Three quarks of masses 1, 5 and 5 with linear forces alone

In the 3D continuum (ħ = 1), with no exchange symmetry imposed, H = p₁²/2 + p₂²/10 + p₃²/10 + Σ rᵢⱼ. Bound the lowest energy E at zero total momentum.

Final and intermediate bounds are rounded outwards (lower ones down, upper ones up), with their coefficients rounded in the safe direction. Gaps come from the printed numbers.

1. Sharing the kinetic energy. Each of these momenta is conjugate to its pair's separation, and is squared using p₁ + p₂ + p₃ = 0:
k₁₂ = 3p₁/4 − p₂/4, k₁₂² = 3p₁²/4 + p₂²/4 − 3p₃²/16
k₁₃ = 3p₁/4 − p₃/4, k₁₃² = 3p₁²/4 − 3p₂²/16 + p₃²/4
k₂₃ = p₂/2 − p₃/2, k₂₃² = −p₁²/4 + p₂²/2 + p₃²/2
The kinetic energy is at least 88k₁₂²/245 + 88k₁₃²/245 + 38k₂₃²/245, term by term:
p₁²: (3/4)(88/245) + (3/4)(88/245) − (1/4)(38/245) = 1/2
p₂²: (1/4)(88/245) − (3/16)(88/245) + (1/2)(38/245) = 0.1
p₃²: −(3/16)(88/245) + (1/4)(88/245) + (1/2)(38/245) = 0.1

2. The pairs. H is at least the sum of three pair Hamiltonians, each its ak² plus its potential. If φu > 0 and Q = r(h − ε)(φu)/φ ≥ 0, then h ≥ ε, by Barta's inequality. The polynomial u is the series solution of Q = 0, cut off and rounded down.
As 88/245 ≥ 1/2.79, pairs 12 and 13 are each at least h/2.79, with h = −∇² + 2.79r.
ε = 4.50, φ = exp(−2.7r): Q = −ru″ − (2 − 5.4r)u′ + (5.4 − 11.79r + 2.79r²)u.
Then u = 1 + 2.7r + 2.89r² + 1.48r³ gives Q ≥ 0.03r + 0.015r² + 5.427r³ − 9.387r⁴ + 4.129r⁵ ≥ 0, as 9.387² ≤ 4·5.427·4.129.
As 38/245 ≥ 1/6.45, pair 23 is at least h/6.45, with h = −∇² + 6.45r.
ε = 7.88, φ = exp(−3.6r): Q = −ru″ − (2 − 7.2r)u′ + (7.2 − 20.84r + 6.45r²)u.
Then u = 1 + 3.6r + 5.16r² + 3.57r³ gives Q ≥ 0.04r + 0.042r² + 18.50r³ − 41.12r⁴ + 23.02r⁵ ≥ 0, as 41.12² ≤ 4·18.50·23.02.
So E ≥ 4.50/2.79 + 4.50/2.79 + 7.88/6.45 ≥ 4.447.

3. A Gaussian. Take ψ = exp(−(r₁₂² + r₁₃² + 3r₂₃²)/2), and read its coefficients as conductances, with Laplacian
L = [2, −1, −1; −1, 4, −3; −1, −3, 4].
With node 3 grounded, its inverse is [4, 1; 1, 2]/7.
The resistances Rᵢⱼ are 4 (12), 4 (13) and 2 (23), over 7. Each component of rᵢⱼ has the variance Rᵢⱼ/2, so ⟨r⟩ = 2√(R/π) and ⟨1/r⟩ = 2/√(πR), while ⟨pᵢ²⟩ = 3Lᵢᵢ/2. The kinetic energy is (3/4)(2 + 4/5 + 4/5) = 2.7, and Σ⟨r⟩ = 2(√4 + √4 + √2)/√(7π) ≤ 2.3091.

4. The upper bound. Stretching that state by t gives ⟨H⟩ ≤ 2.7/t² + 2.3091t. At t = 1.33, E ≤ 4.598.

Result: 4.447 ≤ E ≤ 4.598. The gap is 9.9% of the trial state's kinetic energy, 2.7/1.33² ≈ 1.53. Exact pair levels, which guided each ε, would give 4.578, and a basis of Gaussians gives 4.585 (both uncertified).

Second case. With no exchange symmetry imposed, H = p₁²/2 + p₂²/10 + p₃²/10 + Σ (rᵢⱼ − 1/(10rᵢⱼ)).

1. Sharing the kinetic energy. As in the last case.

2. The pairs.
As 88/245 ≥ 1/2.79, pairs 12 and 13 are each at least h/2.79, with h = −∇² − 0.279/r + 2.79r.
ε = 4.17, φ = exp(−2.8r): Q = −ru″ − (2 − 5.6r)u′ + (5.321 − 12.01r + 2.79r²)u.
Then u = 1 + 2.66r + 2.83r² + 1.46r³ gives Q ≥ 0.001 + 0.05986r + 0.07783r² + 5.729r³ − 9.639r⁴ + 4.073r⁵ ≥ 0, as 9.639² ≤ 4·5.729·4.073.
As 38/245 ≥ 1/6.45, pair 23 is at least h/6.45, with h = −∇² − 0.645/r + 6.45r.
ε = 6.83, φ = exp(−3.6r): Q = −ru″ − (2 − 7.2r)u′ + (6.555 − 19.79r + 6.45r²)u.
Then u = 1 + 3.27r + 4.19r² + 2.46r³ gives Q ≥ 0.015 + 0.04885r + 0.01815r² + 7.432r³ − 21.66r⁴ + 15.86r⁵ ≥ 0, as 21.66² ≤ 4·7.432·15.86.
So E ≥ 4.17/2.79 + 4.17/2.79 + 6.83/6.45 ≥ 4.048.

3. A Gaussian. Take ψ = exp(−(r₁₂² + r₁₃² + 3r₂₃²)/2), and read its coefficients as conductances, with Laplacian
L = [2, −1, −1; −1, 4, −3; −1, −3, 4].
With node 3 grounded, its inverse is [4, 1; 1, 2]/7.
The resistances Rᵢⱼ are 4 (12), 4 (13) and 2 (23), over 7. The kinetic energy is (3/4)(2 + 4/5 + 4/5) = 2.7, Σ⟨1/r⟩ = 2√(7/π)·(1/√4 + 1/√4 + 1/√2) ≥ 5.0964, and Σ⟨r⟩ = 2(√4 + √4 + √2)/√(7π) ≤ 2.3091.

4. The upper bound. Stretching that state by t gives ⟨H⟩ ≤ 2.7/t² + 2.3091t − 0.50964/t. At t = 1.27, E ≤ 4.206.

Result: 4.048 ≤ E ≤ 4.206. The gap is 9.5% of the trial state's kinetic energy, 2.7/1.27² ≈ 1.67. Exact pair levels would give 4.176, and a basis of Gaussians gives 4.185 (both uncertified).